Two electrons in a triple well, in one dimension

Two electrons (ħ = m = 1) move in the continuum on the whole line, in the potential v(x) = −2/cosh²((x + 2.25)/0.75) − 3/cosh²((x − 0.25)/0.75) − 3/cosh²((x − 2.25)/0.75). They have the softened Coulomb repulsion w(r) = 1/√(r² + 0.0625). E is the lowest singlet, and E′ the lowest triplet.

Bounds, including those on v and orbital energies, are rounded outwards (lower ones down, upper ones up). Gaps come from the printed numbers.

Cutting the line at ±7 with Neumann conditions can only lower E, and v ≥ −0.001 outside. With one or two electrons out there, their repulsion dropped and the rest bounded as below, the energy is at least −2.098 − 0.001 = −2.099 or −2 × 0.001 = −0.002. So a lower bound for |x| < 7 holds on the whole line, up to −2.099.

Inside the cuts, orbitals 1 to 7 have energies of at least −2.098, −1.655, −1.072, −0.276, 0.016, 0.084, 0.277. Dropping w gives E ≥ −2 × 2.098 = −4.196.

A preliminary trial state gives E ≤ −3.27. Bazley's inequality w ≥ P[P(w + c)⁻¹P]⁻¹P − c holds for any projection P and shift c > 0. If P keeps the orbital products with energy under the cutoff −3.27 + c, all others stay at or above −3.27, and a finite matrix gives the bound. For the orbitals (1,1) alone, ⟨w⟩ ≈ 1.405 would become 1/0.4852 − 1 ≈ 1.061 at c = 1. The cutoff −2.27 keeps six singlets and gives −3.292. The best trial state's main configurations in the first eight orbitals have these uncertified weights.
orbitals | energy | in that matrix's lowest state | in the best trial state (hard-wall orbitals)
(1,1) | −2 × 2.098 = −4.196 | 0.7399 | 0.7130
(2,2) | −2 × 1.655 = −3.310 | 0.2130 | 0.2307
(1,3) | −2.098 − 1.072 = −3.170 | 0.0296 | 0.0326
(1,4) | −2.098 − 0.276 = −2.374 | 0.0171 | 0.0204
(1,6) | −2.098 + 0.084 = −2.014 | left out | 0.0007
(4,4) | −2 × 0.276 = −0.552 | left out | 0.0006
(1,7) | −2.098 + 0.277 = −1.821 | left out | 0.0003
all others | – | 0.0004 | 0.0017

Rayleigh–Ritz with walls at ±7 gives upper bounds, and gaps are relative to w's effect, 0.915.
c | cutoff | Neumann states | lower | upper | gap | time
1 | −2.27 | 6 | −3.292 | −3.270 | 2.4% | 30 ms
2 | −1.27 | 16 | −3.287 | −3.273 | 1.5% | 30 ms
5 | 1.73 | 61 | −3.2822 | −3.2789 | 0.36% | 40 ms
10 | 6.73 | 147 | −3.28119 | −3.28025 | 0.10% | 50 ms
30 | 26.73 | 473 | −3.280842 | −3.280759 | 0.0091% | 0.23 s
So −3.280842 ≤ E ≤ −3.280759. Removing one electron leaves one electron in [−2.09757, −2.09756], costing 1.183189 to 1.183282.

The same method encloses the other state.
state | bound without w (inside the cuts) | main orbitals and weight | lower | upper | minus E
lowest triplet | −3.753 | (1,2), 97% | −3.205769 | −3.205747 | [0.074990, 0.075095]

Other repulsions give:
w | E | E′ − E
0.1/√(r² + 0.0625) | [−4.06136, −4.06134] | [0.36720, 0.36724]
0.25/√(r² + 0.0625) | [−3.88485, −3.88480] | [0.27621, 0.27627]
0.5/√(r² + 0.0625) | [−3.64374, −3.64364] | [0.17389, 0.17401]
1.5/√(r² + 0.0625) | [−2.99567, −2.99560] | [0.03426, 0.03437]